Certified correlations of the spin-(½, 1) Ising chain with a field along z

Each cell n ∈ ℤ has spins aₙ and bₙ of lengths ½ and 1 (ħ = 1), and

H = Σₙ [aˣₙbˣₙ + bˣₙaˣₙ₊₁ − 0.5 (aᶻₙ + bᶻₙ)].

Bound the mean of O = bᶻₙ, averaged over n, in every ground state, and then other correlations.

Bounds, including those on probabilities, are rounded outwards (lower ones down, upper ones up). Widths and probabilities come from the printed bounds.

The spectrum of O runs from −1 to 1. A matrix-product state of bond dimension χ = 8 has energy at most U = −1.15469 per cell. A ground state of H is a trial state for H + tΣₙO, so if that operator's energy is at least L(t), then t⟨O⟩ ≥ L(t) − U.

For t = 0.25, that operator is the sum of the translates of

K = aˣ₂bˣ₂ + bˣ₁aˣ₂ − 0.5 aᶻ₂ − 0.125 bᶻ₁ − 0.125 bᶻ₂.

The sectors of K begin at −1.0641 for even parity under Π(−1)^(s − m) and −1.062 for odd. So ⟨O⟩ ≥ (−1.065 + 1.15469)/0.25 ≥ 0.358.

For t = −0.25, take

K = 0.25 aˣ₁bˣ₁ + 0.75 aˣ₂bˣ₂ + bˣ₁aˣ₂ − 0.5 aᶻ₂ − 0.5 bᶻ₁ − 0.25 bᶻ₂.

The sectors of K begin at −1.307 for even parity and −1.307 for odd. So ⟨O⟩ ≤ (−1.307 + 1.15469)/(−0.25) ≤ 0.610.

Averaged over translations, any state's density matrix on the consecutive sites a₁, b₁, a₂, b₂, a₃, b₃ (written a₁…b₃) has equal marginals on its first and last four spins. Minimizing the energy over all such matrices, at round values of t picked with hindsight from the optimization below, gives:

t | L(t) | ⟨O⟩
−0.1 | −1.2069 | ≤ 0.523
−0.05 | −1.1802 | ≤ 0.511
−0.02 | −1.16498 | ≤ 0.515
0.01 | −1.15056 | ≥ 0.413
0.02 | −1.14591 | ≥ 0.439
0.05 | −1.1325 | ≥ 0.443

With t optimized for each side (in places only coarsely), and shown rounded, the interval closes as follows. Each row rests on separate certificates, which are not printed. Widths are fractions of the operator's spectral range.

best cluster tried of each length, by L(0) | L(0) | best t found (lower, upper) | ⟨O⟩ | width | time
b₁a₂b₂ | −1.166 | 0.145, −0.1719 | 0.386 to 0.675 | 14% | 0.05 s
a₁…b₂ | −1.1588 | 0.0944, −0.10 | 0.412 to 0.578 | 8.3% | 0.07 s
b₁…b₃ | −1.1560 | 0.054, −0.0565 | 0.435 to 0.529 | 4.7% | 0.2 s
a₁…b₃ | −1.15528 | 0.050, −0.038 | 0.444 to 0.508 | 3.2% | 2 s

Without any U, a₁…b₃ allows −1 to 1; with U = −1.1524 (χ = 1), 0.407 to 0.545.

The same method bounds other means. The last two columns, from the density matrix that gives L(0) and from the trial state, are uncertified.

operator | spectral range | proved on a₁…b₃ | width | at L(0) | trial state
aˣₙbˣₙ | 1 | −0.432 to −0.410 | 2.2% | −0.421 | −0.423
aᶻₙ | 1 | 0.129 to 0.167 | 3.8% | 0.148 | 0.145
bᶻₙ | 2 | 0.444 to 0.508 | 3.2% | 0.477 | 0.471
(bᶻₙ)² | 1 | 0.597 to 0.638 | 4.1% | 0.618 | 0.613
aᶻₙbᶻₙ | 1 | 0.072 to 0.108 | 3.6% | 0.090 | 0.084
aʸₙbʸₙ | 1 | 0.008 to 0.036 | 2.8% | 0.022 | 0.018
aˣₙaˣₙ₊₁ | 0.5 | 0.220 to 0.233 | 2.6% | 0.227 | 0.228
aᶻₙaᶻₙ₊₁ | 0.5 | 0.016 to 0.033 | 3.4% | 0.024 | 0.022
aʸₙaʸₙ₊₁ | 0.5 | −0.009 to 0.005 | 2.8% | −0.002 | −0.0003

These averages over n have consequences. The spin bₙ has z component 0 with mean probability 36.2 to 40.3%. The sign of ⟨aʸₙaʸₙ₊₁⟩ stays open.